Six strictly correlated electrons in a harmonic dot

In the continuous plane, six electrons have the angle-averaged density ρ of oscillator orbitals of unit length, with four internal states. By radial nodes and angular momentum, the occupations are 4 in (0, 0) and 2 in (0, 1). Pairs at distance d repel with w = 1/d − 1/√(d² + 16). V is the least mean repulsion of any plan, a joint distribution of the 6 positions with density ρ.

Bounds on V are rounded outwards (lower ones down, upper ones up), and percentages come from the printed numbers unless stated otherwise.

A first bound uses only ∫r²ρ = 4·1 + 2·2 = 8. As Σ_{i<j} d² = 6Σ|r_i|² − |Σr_i|², the mean d² of the 15 pairs is at most (2/5)·8 = 3.2, and since w is falling and convex in d², V is at least 15 times w at that d²: V ≥ 4.96.

Upper bounds. The mean number N(r) within r is 1, 2, … at r = 0.518, 0.764, 0.987, 1.23, 1.54. Cut ρ into 2400 thin annuli of equal weight, deal them into 400 equally likely configurations, optimize each one's angles and rotate it at random. Placing electrons at N(r) = t, 1 + t, 2 + t, … for 0 < t < 1 gives V ≤ 6.9229, the zigzag t, 2 − t, 2 + t, 4 − t, 4 + t, … gives 6.8446, and annealing the deal gives 6.8142 (6 s).

Lower bounds. Suppose w ≥ g = u(r) + u(r′) + Σ_{l≤L} K_l(r, r′) cos lθ at all radii and mutual angles θ, where each kernel K_l is positive semidefinite. Summed over all pairs and self-pairs, its term is a sum of squared multipole moments, which average at least those of ρ (zero for l > 0). So V ≥ 5∫ρu + ½∬ρρK₀ − ½Σ∫ρK_l(r, r). A semidefinite program finds g in 18 radial splines, and interval arithmetic checks it everywhere, lowering it slightly where needed. Gaps to the best plan are relative to its repulsion:
L | unknowns | V ≥ | gap | time | g at r = r′ = 0.99
0 | 171 | 4.7692 | 30% | 3 s | 0.281
1 | 342 | 6.3791 | 6.4% | 5 s | 0.469 + 0.251 cos θ
2 | 513 | 6.7564 | 0.85% | 7 s | 0.571 + 0.385 cos θ + 0.096 cos 2θ
3 | 684 | 6.8007 | 0.20% | 8 s | 0.619 + 0.456 cos θ + 0.146 cos 2θ + 0.030 cos 3θ
4 | 855 | no gain | 0.20% | 9 s | 0.619 + 0.456 cos θ + 0.146 cos 2θ + 0.030 cos 3θ
Terms of g under 0.0005 in size are left out.

So 6.8007 ≤ V ≤ 6.8142. What follows is uncertified. In the best plan, multipole fluctuations account for 16% of the unrounded gap (l = 0), 17% (l = 1), 5% (l = 2) and 2% (l = 3). The rest is any other l, w − g on the plan's pairs, and discretization.

The bound's derivative approximates the Kantorovich potential v = δV/δρ; a trap −v would balance the repulsion. The last three columns are averages over the best plan, for an electron at r and for the count within r:
r | N(r) | ρ | v − v(2.1) | outward force | distance to nearest neighbour | count's variance
0.23 | 0.21 | 1.2 | 2.86 | 0.76 | 1.0 | 0.17
0.4 | 0.61 | 1.2 | 2.68 | 1.3 | 0.97 | 0.24
0.55 | 1.12 | 1.1 | 2.45 | 1.7 | 0.98 | 0.11
0.69 | 1.68 | 0.98 | 2.20 | 1.9 | 0.99 | 0.42
0.81 | 2.21 | 0.88 | 1.96 | 2.0 | 1.0 | 0.70
0.93 | 2.75 | 0.77 | 1.72 | 2.1 | 1.1 | 0.43
1 | 3.06 | 0.70 | 1.58 | 2.0 | 1.1 | 0.30
1.2 | 3.90 | 0.52 | 1.20 | 1.8 | 1.1 | 0.46
1.3 | 4.27 | 0.43 | 1.02 | 1.7 | 1.1 | 0.60
1.5 | 4.89 | 0.29 | 0.701 | 1.5 | 1.2 | 0.55
1.7 | 5.35 | 0.17 | 0.427 | 1.3 | 1.4 | 0.23
2.1 | 5.82 | 0.050 | 0 | 0.90 | 1.7 | 0.15

How closely the rounded series for g follow w at r = r′ = 0.99 (rounded and not yet lowered, they can slightly exceed it):
θ | w | L = 1 | L = 2 | L = 4
15° | 3.620 | 0.711 | 1.026 | 1.207
30° | 1.703 | 0.686 | 0.952 | 1.087
45° | 1.074 | 0.646 | 0.843 | 0.920
60° | 0.767 | 0.595 | 0.716 | 0.744
75° | 0.590 | 0.534 | 0.588 | 0.589
90° | 0.478 | 0.469 | 0.475 | 0.473
105° | 0.404 | 0.404 | 0.388 | 0.396
120° | 0.353 | 0.344 | 0.331 | 0.348
150° | 0.297 | 0.252 | 0.286 | 0.297
180° | 0.281 | 0.218 | 0.282 | 0.279

Each program's dual is a relaxed pair distribution. In any plan 6 + 2⟨Σ_{i<j} cos lθ⟩ is a mean square, but these distributions need to keep it nonnegative only for l ≤ L:
l | L = 1 | L = 2 | L = 4 | plan
1 | 0.4 | 0.4 | 0.3 | 0.3
2 | −17 | 1.2 | 1.4 | 1.4
3 | 19 | −9 | 0.4 | 0.3
4 | 21 | 25 | 6 | 7
5 | −9 | 3 | 11 | 5
6 | 1.0 | 12 | 7 | 10

Some of the plan's configurations, as radii and angles from the outermost, with their repulsion before rounding:
1.3 at 0°, 1.3 at 74°, 0.97 at 289°, 0.97 at 145°, 0.96 at 217°, 0.16 at 35°: repulsion 7.39
2.4 at 0°, 1.3 at 146°, 1.1 at 243°, 0.86 at 61°, 0.71 at 326°, 0.28 at 170°: repulsion 6.48
2.0 at 0°, 1.5 at 143°, 1.1 at 243°, 0.82 at 64°, 0.63 at 323°, 0.36 at 172°: repulsion 6.63
1.8 at 0°, 1.5 at 138°, 1.2 at 244°, 0.77 at 64°, 0.59 at 319°, 0.43 at 175°: repulsion 6.68
1.7 at 0°, 1.6 at 134°, 1.2 at 245°, 0.74 at 65°, 0.55 at 317°, 0.49 at 176°: repulsion 6.68